Ising network of six spins with a mode that stretches one bond and shortens another

With Pauli matrices X, Y, Z, and no cut-off on the quanta, whose energy is the unit,
H = h + a†a + gV(a + a†), g = 0.5,
h = X₁ + X₂ + X₃ + X₄ + X₅ + X₆ + Z₁Z₂ + Z₂Z₃ + Z₂Z₄ + Z₂Z₆ + Z₃Z₄ + Z₃Z₅ + Z₄Z₅ + Z₄Z₆ + Z₅Z₆,
V = −Z₂Z₃ + Z₃Z₄.
Enclose the lowest energy E.

Bounds are rounded outwards (lower ones down, upper ones up). Gaps come from the printed numbers.

h has the lowest level −7.732. With |A|² = A†A, dropping |a + gV|² leaves h − 0.25V² ≥ −8.379, where
V² = 2 − 2Z₂Z₄.
The bound ignores the commutators
C = [h, V] = 2i(Y₂Z₃ + Z₂Y₃ − Y₃Z₄ − Z₃Y₄),
D = [V, C] = −4(X₂ + X₄) − 8X₃ + 8Z₂X₃Z₄,
C†C = 16 + 8(X₂X₃ − Y₂Y₄ − Z₂Z₄ + X₃X₄).

Eigenstates have ⟨[H, Va]⟩ = ⟨(C − V)a − gV²⟩ = 0. Adding cg times this and its adjoint turns the square into |a + g(1 − c)V − gcC|², and leaves h − g²[(1 + c²)V² − c(1 − c)D + c²C†C]. Its lowest level, a lower bound on E for any c, is at least −8.224 at c = 0.05, −8.129 at 0.1, −8.094 at 0.15, −8.115 at 0.2 and −8.192 at 0.25 (near the best of eleven values tried, 30 ms in all). For c = 0.15 the operator is
h − 0.255625V² + 0.031875D − 0.005625C†C = −0.60125 + X₁ + X₅ + X₆ + 0.8725(X₂ + X₄) + 0.745X₃ + Z₁Z₂ + Z₂Z₃ + Z₂Z₆ + Z₃Z₄ + Z₃Z₅ + Z₄Z₅ + Z₄Z₆ + Z₅Z₆ − 0.045(X₂X₃ − Y₂Y₄ + X₃X₄) + 1.55625Z₂Z₄ + 0.255Z₂X₃Z₄.

The adiabatic bound works with the coordinate q = (a + a†)/2 instead. The zero-point energy of an oscillator of frequency κ gives a†a ≥ (1 − κ²)q² − (1 − κ)/2, and what is left can be minimized at each q. The lowest level of h + qV is concave in q, so it lies above its chords, and its slope is at most 2 in size. At q = −1.2, −1, …, 1.2 it is at least −9.105, −8.796, −8.51, −8.253, −8.034, −7.859, −7.733, −7.659, −7.64, −7.676, −7.768, −7.917, −8.116. With κ = 0.4 the worst piece is −7.366 + 1.43q + 0.84q² − 0.3, at q ≈ −0.851, so E ≥ −8.275. A finer and wider grid gives −8.272 at κ = 0.4, and a coherent state at q = −0.6 gives E ≤ −7.892.

Ritz gives −7.915 with 1 quantum, −7.974 with 2, −7.9981 with 4 and −7.9992628 with 8. From below, E ≥ x if every 64×64 pivot Fₙ = h + n − x − (n + 1)g²VFₙ₊₁⁻¹V is positive, where a completed square shows Fₙ ≥ n/2 for large n. With that and Ritz at 17 quanta, E is in [−7.9992632, −7.9992631] (0.1 s). Relative to the shift from h's level (≈ 0.267) the gaps are 142% (square), 35% (commutator) and 102% (adiabatic).

uncertified means | h | V² | D | C†C
lowest level at c = 0 | −7.65 | 2.90 | 14.92 | 26.31
at c = 0.15 | −7.64 | 2.81 | 12.94 | 25.52
Ritz state, with ⟨a†a⟩ ≈ 0.30 | −7.53 | 2.81 | 11.56 | 25.59

As g varies, with the lower bounds on the left:
g | square | commutator (c) | adiabatic (κ) | E | coherent state
0.125 | −7.768 | −7.751 (0.15) | −7.807 (0.92) | [−7.744, −7.743] | −7.736
0.25 | −7.878 | −7.809 (0.15) | −7.911 (0.8) | [−7.782, −7.781] | −7.750
0.375 | −8.076 | −7.916 (0.15) | −8.055 (0.6) | [−7.858, −7.857] | −7.787
0.5 | −8.379 | −8.094 (0.15) | −8.272 (0.4) | [−8.000, −7.999] | −7.892
0.75 | −9.370 | −8.864 (0.1) | −9.174 (0.15) | [−8.754, −8.753] | −8.705
1 | −10.929 | −10.399 (0.05) | −10.764 (0.05) | [−10.295, −10.294] | −10.277